Order of two Bloch levels at A in a tetragonal lattice with space group P4/mbm

A particle in the infinite continuum has H = −∇² + V, with

V = 0.1 C₁ + 0.05 C₂
C₁ = cos z
C₂ = sin 2x sin y cos z − sin x sin 2y cos z

The coordinates are the phases bᵢ·r of the cell's reciprocal basis, so ∇² = ∂x² + ∂y² + 0.75∂z², with energies in units of ħ²b₁²/2m. Reciprocal vectors G = (h, j, l) have integer entries, and |G|² = h² + j² + 0.75l².

At Bloch vector k = (1/2, 1/2, 1/2), sector A is even under (x, y, z) → (−y + π, −x + π, z) and (y + π, x + π, z), and odd under (x, y, −z). Sector B is even under (x, y, −z), and odd under (−y + π, −x + π, z) and (y + π, x + π, z). Bound their lowest levels, E_A and E_B, and Δ = E_B − E_A.

Bounds are rounded outwards (lower ones down, upper ones up). Percentages and bounds on Δ come from the printed numbers.

Term by term V ≥ −(0.1×1 + 0.05×2) = −0.2, and subdividing the cell proves V ≥ v = −0.177.

Sector A has symmetrized waves of kinetic energy 0.6875, 2.1875, 2.6875, …, of which twelve are needed.

function | kinetic energy t | mean square
f₁ = cos(x/2 − y/2) sin(z/2) | 0.6875 | 1/4
f₂ = cos(x/2 − y/2) sin(3z/2) | 2.1875 | 1/4
f₃ = cos(3x/2 − y/2) sin(z/2) − cos(x/2 − 3y/2) sin(z/2) | 2.6875 | 1/2
f₄ = cos(3x/2 − y/2) sin(3z/2) − cos(x/2 − 3y/2) sin(3z/2) | 4.1875 | 1/2
f₅ = cos(x/2 − y/2) sin(5z/2) | 5.1875 | 1/4
f₆ = cos(5x/2 + y/2) sin(z/2) − cos(x/2 + 5y/2) sin(z/2) | 6.6875 | 1/2
f₇ = cos(3x/2 − y/2) sin(5z/2) − cos(x/2 − 3y/2) sin(5z/2) | 7.1875 | 1/2
f₈ = cos(5x/2 + y/2) sin(3z/2) − cos(x/2 + 5y/2) sin(3z/2) | 8.1875 | 1/2
f₉ = cos(5x/2 − 3y/2) sin(z/2) − cos(3x/2 − 5y/2) sin(z/2) | 8.6875 | 1/2
f₁₀ = cos(5x/2 − 3y/2) sin(3z/2) − cos(3x/2 − 5y/2) sin(3z/2) | 10.1875 | 1/2
f₁₁ = cos(5x/2 + y/2) sin(5z/2) − cos(x/2 + 5y/2) sin(5z/2) | 11.1875 | 1/2
f₁₂ = cos(5x/2 − 3y/2) sin(5z/2) − cos(3x/2 − 5y/2) sin(5z/2) | 13.1875 | 1/2

C₁f₁ = −(1/2) f₁ + (1/2) f₂
C₂f₁ = −(1/8) f₃ + (1/8) f₄ + (1/8) f₆ − (1/8) f₈ − (1/8) f₉ + (1/8) f₁₀
Vf₁ = −0.05 f₁ + 0.05 f₂ − 0.00625 f₃ + 0.00625 f₄ + 0.00625 f₆ − 0.00625 f₈ − 0.00625 f₉ + 0.00625 f₁₀
C₁f₂ = (1/2) f₁ + (1/2) f₅
C₂f₂ = (1/8) f₃ − (1/8) f₆ + (1/8) f₇ + (1/8) f₉ − (1/8) f₁₁ + (1/8) f₁₂
Vf₂ = 0.05 f₁ + 0.00625 f₃ + 0.05 f₅ − 0.00625 f₆ + 0.00625 f₇ + 0.00625 f₉ − 0.00625 f₁₁ + 0.00625 f₁₂

So f₁ has energy θ = 0.6875 − 0.05 = 0.6375, and squared couplings (after normalization) w₂ = 0.05² = 0.0025, w₃ = 0.00625²×2 = 1/12800, w₄ = 0.00625²×2 = 1/12800, w₆ = 0.00625²×2 = 1/12800, w₈ = 0.00625²×2 = 1/12800, w₉ = 0.00625²×2 = 1/12800 and w₁₀ = 0.00625²×2 = 1/12800. Orthogonal to f₁ and f₂, H ≥ t + v ≥ 2.6875 − 0.177 = 2.5105. So E = 0.6357 is a lower bound if the Schur complement of H − E on f₁ and f₂ is nonnegative. Each other function lowers that by at most the product of its couplings over t + v − E, which leaves 1/4 × [[a, b], [b, c]], with
a = 0.0018 − (1/12800)/1.8748 − (1/12800)/3.3748 − (1/12800)/5.8748 − (1/12800)/7.3748 − (1/12800)/7.8748 − (1/12800)/9.3748 ≥ 0.00169
c = 1.5518 − (1/12800)/1.8748 − 0.0025/4.3748 − (1/12800)/5.8748 − (1/12800)/6.3748 − (1/12800)/7.8748 − (1/12800)/10.3748 − (1/12800)/12.3748 ≥ 1.55113
|b| = |0.05 + (1/12800)/1.8748 + (1/12800)/5.8748 + (1/12800)/7.8748| ≤ 0.05007
As a > 0 and ac ≥ b², E_A ≥ 0.6357. From above, f₁ + u f₂ has energy (0.6375 + 0.1 u + 2.1875 u²)/(1 + u²), and u = −0.032 gives E_A ≤ 0.6359.

Sector B starts at t = 0.6875, 2.1875, 2.6875, …, of which twelve are needed.

function | t | mean square
g₁ = cos(x/2 + y/2) cos(z/2) | 0.6875 | 1/4
g₂ = cos(x/2 + y/2) cos(3z/2) | 2.1875 | 1/4
g₃ = cos(3x/2 + y/2) cos(z/2) − cos(x/2 + 3y/2) cos(z/2) | 2.6875 | 1/2
g₄ = cos(3x/2 + y/2) cos(3z/2) − cos(x/2 + 3y/2) cos(3z/2) | 4.1875 | 1/2
g₅ = cos(x/2 + y/2) cos(5z/2) | 5.1875 | 1/4
g₆ = cos(5x/2 − y/2) cos(z/2) − cos(x/2 − 5y/2) cos(z/2) | 6.6875 | 1/2
g₇ = cos(3x/2 + y/2) cos(5z/2) − cos(x/2 + 3y/2) cos(5z/2) | 7.1875 | 1/2
g₈ = cos(5x/2 − y/2) cos(3z/2) − cos(x/2 − 5y/2) cos(3z/2) | 8.1875 | 1/2
g₉ = cos(5x/2 + 3y/2) cos(z/2) − cos(3x/2 + 5y/2) cos(z/2) | 8.6875 | 1/2
g₁₀ = cos(5x/2 + 3y/2) cos(3z/2) − cos(3x/2 + 5y/2) cos(3z/2) | 10.1875 | 1/2
g₁₁ = cos(5x/2 − y/2) cos(5z/2) − cos(x/2 − 5y/2) cos(5z/2) | 11.1875 | 1/2
g₁₂ = cos(5x/2 + 3y/2) cos(5z/2) − cos(3x/2 + 5y/2) cos(5z/2) | 13.1875 | 1/2

C₁g₁ = (1/2) g₁ + (1/2) g₂
C₂g₁ = −(1/8) g₃ − (1/8) g₄ + (1/8) g₆ + (1/8) g₈ − (1/8) g₉ − (1/8) g₁₀
Vg₁ = 0.05 g₁ + 0.05 g₂ − 0.00625 g₃ − 0.00625 g₄ + 0.00625 g₆ + 0.00625 g₈ − 0.00625 g₉ − 0.00625 g₁₀
C₁g₂ = (1/2) g₁ + (1/2) g₅
C₂g₂ = −(1/8) g₃ + (1/8) g₆ − (1/8) g₇ − (1/8) g₉ + (1/8) g₁₁ − (1/8) g₁₂
Vg₂ = 0.05 g₁ − 0.00625 g₃ + 0.05 g₅ + 0.00625 g₆ − 0.00625 g₇ − 0.00625 g₉ + 0.00625 g₁₁ − 0.00625 g₁₂

Here θ = 0.6875 + 0.05 = 0.7375, and w₂ = 0.05² = 0.0025, w₃ = 0.00625²×2 = 1/12800, w₄ = 0.00625²×2 = 1/12800, w₆ = 0.00625²×2 = 1/12800, w₈ = 0.00625²×2 = 1/12800, w₉ = 0.00625²×2 = 1/12800 and w₁₀ = 0.00625²×2 = 1/12800. Keeping g₁ and g₂, with E = 0.7356 below 2.6875 − 0.177:
a = 0.0019 − (1/12800)/1.7749 − (1/12800)/3.2749 − (1/12800)/5.7749 − (1/12800)/7.2749 − (1/12800)/7.7749 − (1/12800)/9.2749 ≥ 0.00178
c = 1.4519 − (1/12800)/1.7749 − 0.0025/4.2749 − (1/12800)/5.7749 − (1/12800)/6.2749 − (1/12800)/7.7749 − (1/12800)/10.2749 − (1/12800)/12.2749 ≥ 1.45122
|b| = |0.05 − (1/12800)/1.7749 − (1/12800)/5.7749 − (1/12800)/7.7749| ≤ 0.04994
As a > 0 and ac ≥ b², E_B ≥ 0.7356. From above, g₁ + u g₂ has energy (0.7375 + 0.1 u + 2.1875 u²)/(1 + u²), and u = −0.034 gives E_B ≤ 0.7358.

So far 0.0997 ≤ Δ ≤ 0.1001, which already puts A lower. Now let P project on a sector's n functions of least kinetic energy, listed above or not. Ritz's upper bound ignores the rest. Schur's lower bound keeps the couplings to them, but lowers V to −0.177 among them. Aronszajn's lowers W = V + 0.177 ≥ 0 to WP(PWP)⁻¹PW, and also bounds the second level, which Temple's inequality needs.

sector | n | Ritz (upper) | Schur | Aronszajn | Temple | (upper − best lower)/splitting | time
A | 1 | 0.6375 | 0.6355 | 0.6356 | 0.6353 | 1.9% | 4 ms
A | 4 | 0.635848 | 0.635778 | 0.635778 | 0.635584 | 0.070% | 4 ms
A | 9 | 0.635824 | 0.635779 | 0.635779 | 0.635615 | 0.045% | 5 ms
A | 21 | 0.63578043 | 0.63578040 | 0.63578040 | 0.63578026 | 3.0×10⁻⁵% | 6 ms
B | 1 | 0.7375 | 0.7354 | 0.7354 | 0.7351 | 2.1% | 4 ms
B | 4 | 0.735742 | 0.735677 | 0.735677 | 0.735480 | 0.065% | 4 ms
B | 9 | 0.735720 | 0.735678 | 0.735678 | 0.735511 | 0.042% | 4 ms
B | 21 | 0.73567962 | 0.73567959 | 0.73567959 | 0.73567943 | 3.0×10⁻⁵% | 6 ms

Hence 0.09989916 ≤ Δ ≤ 0.09989922, and A is lower.

First-order perturbation theory gives Δ = 0.1. Second order gives 0.6375 − 0.0025/1.5 − (1/12800)/2 − (1/12800)/3.5 − (1/12800)/6 − (1/12800)/7.5 − (1/12800)/8 − (1/12800)/9.5 ≈ 0.6357305 for A, which is provably too low, by about 0.050% of |Δ|. For B it gives 0.7375 − 0.0025/1.5 − (1/12800)/2 − (1/12800)/3.5 − (1/12800)/6 − (1/12800)/7.5 − (1/12800)/8 − (1/12800)/9.5 ≈ 0.7357305, which is provably too high, by about 0.051% of |Δ|.

Against E_B ≈ 0.73567960 (from a more precise calculation), at n = 9 the Ritz value, 0.73571935, is 0.00003975 too high and the Schur bound, 0.73567817, is 0.00000143 too low. The omitted part of the state has mean kinetic energy 8.1 and mean potential 0.08 (uncertified), where the bound assumes −0.177. Giving every omitted function the least of their kinetic energies, 6.6875, makes the Schur bound 0.73566702, which multiplies its error by 8.8. Using the floor −0.2 instead makes the Schur bound 0.73567804, which multiplies its error by 1.1.